The best shape of cluster for the extended Hubbard model on the stacked Lieb lattice at n = 7/9

Spin-½ electrons move on an infinite three-dimensional lattice with sites A, B and C in each cell. Each cell's bonds, with the far end's cell offset in brackets, are of three types:
  α: A–B, A–C, B–A(1,0,0), C–A(0,1,0), with t = 1, V = 0.5
  β (between layers): A–A(0,0,1), with t = 0.5, V = 0.25
  γ (between layers): B–B(0,0,1), C–C(0,0,1), with t = 0.5, V = 0.25
Coordination numbers are 6 for A, and 4 for B and C.

  H = Σ_bonds [−t T_ij + V n_i n_j] + Σ_sites U d_i,

with T_ij = Σ_σ (c†_iσ c_jσ + h.c.), n_i = n_i↑ + n_i↓ and d_i = n_i↑ n_i↓. Here U = 2. There are n = 7/9 electrons per site, or 7/3 per cell, and e is the ground-state energy per site.

Which of these clusters of six sites gives the highest lower bound on e? Sites are named by position, so B100 is site B of cell (1,0,0).
  (a) A000 A001 A002 A003 B003 B004
  (b) B011 B012 C101 A110 A111 C111
  (c) A000 B000 A001 B001 B002 B003
  (d) A001 B001 A002 B002 A100 A101
  (e) A000 B000 A001 B001 C001 A002
  (f) A000 B000 C000 A001 B001 A010
  (g) A000 B000 A001 B001 A002 B002
  (h) A000 B000 A001 B001 A100 A101
  (i) A000 B000 C000 A001 B001 C001

Bounds are rounded outwards (lower ones down, upper ones up). Gaps come from the printed numbers.

Averaging a ground state over the lattice's symmetries keeps its energy and gives equivalent terms equal means. The equivalent sites are B ~ C. So if a cluster operator h has the same total coefficient, for each type of term, as one cell of H − μ Σ n_i, then 3e − (7/3)μ = ⟨h⟩, which is at least the lowest level λ of h over all sectors of particle number and Sᶻ. Each bound has its own best μ, and a cluster's means refer to a mixture of the lowest states of h with the right density. A cell has four α bonds, one β bond and two γ bonds, so with the sites numbered as listed, equal weights are:
cluster | bonds | shape | weight of a bond (α, β, γ) | of a site (A, B)
(a) | α 45, β 12 23 34, γ 56 | path | 4, 1/3, 2 | 1/4, 1
(b) | α 15 35 56, β 45, γ 12 | tree | 4/3, 1, 2 | 1/2, 1/2
(c) | α 12 34, β 13, γ 24 45 56 | 4-ring, two dangling sites | 2, 1, 2/3 | 1/2, 1/2
(d) | α 12 26 34, β 13 56, γ 24 | 4-ring, two dangling sites | 4/3, 1/2, 2 | 1/4, 1
(e) | α 12 34 35, β 13 36, γ 24 | 4-ring, two dangling sites | 4/3, 1/2, 2 | 1/3, 2/3
(f) | α 12 13 36 45, β 14, γ 25 | 4-ring, two dangling sites | 1, 1, 2 | 1/3, 2/3
(g) | α 12 34 56, β 13 35, γ 24 46 | two 4-rings | 4/3, 1/2, 1 | 1/3, 2/3
(h) | α 12 25 34 46, β 13 56, γ 24 | two 4-rings | 1, 1/2, 2 | 1/4, 1
(i) | α 12 13 45 46, β 14, γ 25 36 | two 4-rings | 1, 1, 1 | 1/2, 1/2

Upper bounds come from trial states. Uncorrelated sites, filled at random so as to minimize just the on-site terms, have energy 539/972. A Hartree–Fock state with no appreciable local spins and about equal densities on equivalent sites gives e ≤ −0.6223. Separate rods holding 5/7 of the bonds, in matrix-product states of bond dimension 50, give e ≤ −0.3871. A gap is the distance from a lower bound to −0.6223, relative to the energy 539/972 + 0.6223 ≈ 1.1768 gained over the uncorrelated sites.

Each bound is at its best μ. N lists the particle numbers in one optimal mixture, with uncertified probabilities.
cluster | equal weights | optimized weights | gap | N | seconds
(a) | −2.2185 | −1.9307 | 111% | 4 (0.429), 5 (0.267), 6 (0.226), 7 (0.077), others (0.001) | 1
(b) | −1.4563 | −1.2877 | 57% | 3 (0.17), 4 (0.29), 5 (0.25), 6 (0.29) | 0.5
(c) | −1.9632 | −1.7114 | 93% | 4 (0.498), 5 (0.336), 6 (0.165), others (0.001) | 1
(d) | −1.5465 | −1.3556 | 62% | 4 (0.76), 5 (0.24) | 0.9
(e) | −1.6531 | −1.4566 | 71% | 4 (0.48), 5 (0.36), 6 (0.12), 7 (0.04) | 0.9
(f) | −1.4928 | −1.3919 | 65% | 4 (0.43), 5 (0.57) | 0.5
(g) | −1.7145 | −1.6934 | 91% | 4 (0.18), 5 (0.82) | 0.4
(h) | −1.3155 | −1.3155 | 59% | 4 | 0.3
(i) | −1.3032 | −1.3032 | 58% | 4 (0.33), 5 (0.67) | 0.2

Cluster (b) is best after optimization, while with equal weights (i) is best. More bonds do not settle it: (g) has 7, against 5 in (b). Reweighting helps (a) most, by 0.2878.

The weights of (a), at μ = −0.17, round to
  h = −4 T_45 − 0.5 T_34 − T_56 − 0.01 d_3 + 2.01 d_4 + 3.93 d_5 + 0.07 d_6 + 2 n_4 n_5 + 0.25 n_3 n_4 + 0.5 n_5 n_6 − 0.14 n_3 + 0.31 n_4 + 0.68 n_5 − 0.34 n_6.
With 0, 1, 2, … electrons the lowest levels are about 0.00, −3.69, −5.388, −5.394, −5.400, −5.400, −5.400, −5.400, −5.400, −4.93, −4.27, 5.51, 18.02. The proved minimum gives e ≥ [−5.4001 − 0.17 × 7/3]/3 ≥ −1.9323. A separate certificate, not shown, has less rounded coefficients, and its own minimum over all particle numbers gives −1.9307.

For (b), at μ = 0.76, h is the sum over rows of the coefficient times the average of the operators.
operators | equal share | mean at equal shares (uncertified) | optimized coefficient, rounded
T_ij on α bonds, total −4:
  T_15 | 1/3 | 0.75 | −1.79
  T_35, T_56 | 2/3 | 1.21 | −2.21
d_i on A, total 2:
  d_4 | 1/2 | 0.01 | 0.04
  d_5 | 1/2 | 0.15 | 1.96
d_i on B and C, total 4:
  d_1 | 1/4 | 0.16 | 2.72
  d_2 | 1/4 | 0.28 | 0.84
  d_3, d_6 | 1/2 | 0.05 | 0.44
n_i n_j on α bonds, total 2:
  n_1 n_5 | 1/3 | 0.55 | 0.96
  n_3 n_5, n_5 n_6 | 2/3 | 0.26 | 1.04
n_i on A, total −0.76:
  n_4 | 1/2 | 0.78 | −0.18
  n_5 | 1/2 | 0.78 | −0.58
n_i on B and C, total −1.52:
  n_1 | 1/4 | 0.85 | −0.74
  n_2 | 1/4 | 1.11 | 0.04
  n_3, n_6 | 1/2 | 0.58 | −0.82
The terms that leave no choice add −0.5 T_45 − T_12 + 0.25 n_4 n_5 + 0.5 n_1 n_2.
The levels are about 0.00, −3.12, −5.29, −5.634, −5.635, −5.637, −5.639, −5.623, −5.56, −3.71, −1.28, 4.87, 12.44. The proved minimum gives e ≥ [−5.6389 + 0.76 × 7/3]/3 ≥ −1.2886. A separate certificate with less rounded coefficients gives −1.2877. Equal weights let ⟨n_2⟩ exceed ⟨n_3⟩ by 0.53, and the optimum brings both to about 0.82.

The gap 0.6654 of (b) splits among the terms of H by the difference of their uncertified means:
term | coefficient per site | mean in the bound | in the best trial state | part of the gap
T_ij on α bonds | −4/3 | 1.0211 | 0.8774 | 0.1916
T_ij on β bonds | −1/6 | 0.4564 | 0.1073 | 0.0582
T_ij on γ bonds | −1/3 | 1.4422 | 0.6125 | 0.2766
d_i on A | 2/3 | 0.1082 | 0.1289 | 0.0138
d_i on B and C | 4/3 | 0.1297 | 0.1631 | 0.0445
n_i n_j on α bonds | 2/3 | 0.4138 | 0.4837 | 0.0466
n_i n_j on β bonds | 1/12 | 0.4125 | 0.5142 | 0.0085
n_i n_j on γ bonds | 1/6 | 0.4519 | 0.6054 | 0.0256

Two shapes can share H, each adding its own λ. Pairing (b) with (h) gives −1.1662, with (i) −1.2095, with (d) −1.2152, with (g) −1.2160, with (c) −1.2218, with (f) −1.2675 and with (e) −1.2677, and pairing it with (a) gains nothing at this precision.

Result: −1.1662 ≤ e ≤ −0.6223, a gap of 46%. The lower bound comes from pairing (b) with (h), by a separate certificate that is not shown.

With U and V tripled, the optimized bounds become (a) −0.7597, (b) −0.1495, (c) −0.5565, (d) −0.1984, (e) −0.2715, (f) −0.2159, (g) −0.5107, (h) −0.1569 and (i) −0.1132, so now (i) is best.